Pair binding on an eight-site piece of the square lattice in the repulsive Hubbard model, over a range of U

The sites, with one orbital each, lie on a square grid:

     1
     2   3   4
 5   6   7
         8

The eight nearest-neighbour bonds are 1–2–3–4, 5–6–7–8, 2–6 and 3–7. The Hamiltonian is H = −t Σ hᵢⱼ + U Σ nᵢ↑nᵢ↓, where hᵢⱼ = Σσ (c†ᵢσ cⱼσ + h.c.) hops along a bond. Here t = 1, so energies are in units of t.

E(N) is the lowest energy of this finite model with N electrons, and Δ = E(4) + E(2) − 2E(3) is negative when a pair binds. What is its sign throughout 2 ≤ U ≤ 8?

Lower bounds are rounded down, intervals where Δ's sign is proved are rounded inwards, and those that contain a change of sign outwards. Percentages come from the printed intervals.

The one-electron levels are ±2.414, ±1 (twice) and ±0.414, so three free electrons leave an open shell, with one in the two orbitals at −1. Values on a grid prove nothing in between, but each E is a minimum of functions linear in U, and so is concave. It therefore lies above the chord through any two lower bounds, between their points, and below the straight line ⟨H(U)⟩ of any one trial state, whose slope is that state's number of doubly occupied sites. The lower bounds below come from verified Cholesky factorizations (the numbers of multiplets are 64 for N = 2, 224 for N = 3 and 784 for N = 4; 0.7 s in all), and the lines from the lowest state at each point, rounded upwards.

U | E(2) ≥ | line above E(2) | E(3) ≥ | line above E(3) | E(4) ≥ | line above E(4)
2 | −4.5525 | −4.7515 + 0.0996U | −5.3623 | −5.6983 + 0.1681U | −6.1841 | −6.6489 + 0.2325U
2.5 | −4.5062 | −4.7217 + 0.0863U | −5.2843 | −5.6453 + 0.1445U | −6.0760 | −6.5781 + 0.2009U
3 | −4.4659 | −4.6913 + 0.0752U | −5.2172 | −5.5911 + 0.1247U | −5.9824 | −6.5055 + 0.1745U
3.5 | −4.4307 | −4.6614 + 0.066U | −5.1591 | −5.5376 + 0.1082U | −5.9009 | −6.4336 + 0.1523U
4 | −4.3997 | −4.6324 + 0.0583U | −5.1086 | −5.4859 + 0.0944U | −5.8296 | −6.3637 + 0.1336U
4.48 | −4.3733 | −4.6057 + 0.052U | −5.0661 | −5.4387 + 0.0832U | −5.7692 | −6.2993 + 0.1184U
5 | −4.3478 | −4.5783 + 0.0462U | −5.0255 | −5.3904 + 0.073U | −5.7114 | −6.2332 + 0.1044U
6 | −4.3064 | −4.5299 + 0.0373U | −4.9606 | −5.3067 + 0.0577U | −5.6181 | −6.1172 + 0.0832U
8 | −4.2446 | −4.4493 + 0.0257U | −4.8667 | −5.1716 + 0.0382U | −5.4819 | −5.927 + 0.0557U

The lines above the mean of E(2) and E(4) from U = 4.48 and 5 meet at U ≈ 4.722, at a height of −5.0502. The rival chord, under E(3), is at −5.0472 there and clears both ends too, so Δ < 0 on that whole interval. Between U = 5 and 6, the chord under E(3) minus the line −5.40575 + 0.0753U above the mean of E(2) and E(4) goes from 0.00375 to −0.00665, which gives Δ < 0 from 5 up to 5.36. Between U = 8 and 6, the chord under the mean of E(2) and E(4) minus the line −5.1716 + 0.0382U above E(3) goes from 0.00275 to −0.01985, which gives Δ > 0 from 8 down to 7.76. The points were chosen one at a time, each near the middle of a stretch that was still open, skipping any where Δ is numerically near 0 at both ends. Using every interval's chords and the lines from its two ends, they decide this much:

point added | proved | share of the range left open
2 and 8 | Δ < 0 on (2, 2.06); Δ > 0 on (7.95, 8) | 98%
4 | Δ < 0 on (2, 2.14) and (3.82, 4.15); Δ > 0 on (7.89, 8) | 90%
6 | Δ < 0 on (2, 2.14), (3.82, 4.25) and (5.9, 6.1); Δ > 0 on (7.76, 8) | 83%
3 | Δ < 0 on (2, 2.27), (2.68, 3.4), (3.56, 4.25) and (5.9, 6.1); Δ > 0 on (7.76, 8) | 65%
5 | Δ < 0 on (2, 2.27), (2.68, 3.4), (3.56, 4.43), (4.52, 5.36) and (5.69, 6.1); Δ > 0 on (7.76, 8) | 44%
2.5 | Δ < 0 on (2, 3.4), (3.56, 4.43), (4.52, 5.36) and (5.69, 6.1); Δ > 0 on (7.76, 8) | 37%
3.5 | Δ < 0 on (2, 4.43), (4.52, 5.36) and (5.69, 6.1); Δ > 0 on (7.76, 8) | 35%
4.48 | Δ < 0 on (2, 5.36) and (5.69, 6.1); Δ > 0 on (7.76, 8) | 33%

Δ changes sign somewhere in 6.10 ≤ U ≤ 7.76. Repulsion alone thus binds a pair here: at U = 3, two copies of the cluster gain at least 0.0133 (in units of t) by holding 2 and 4 electrons instead of 3 each.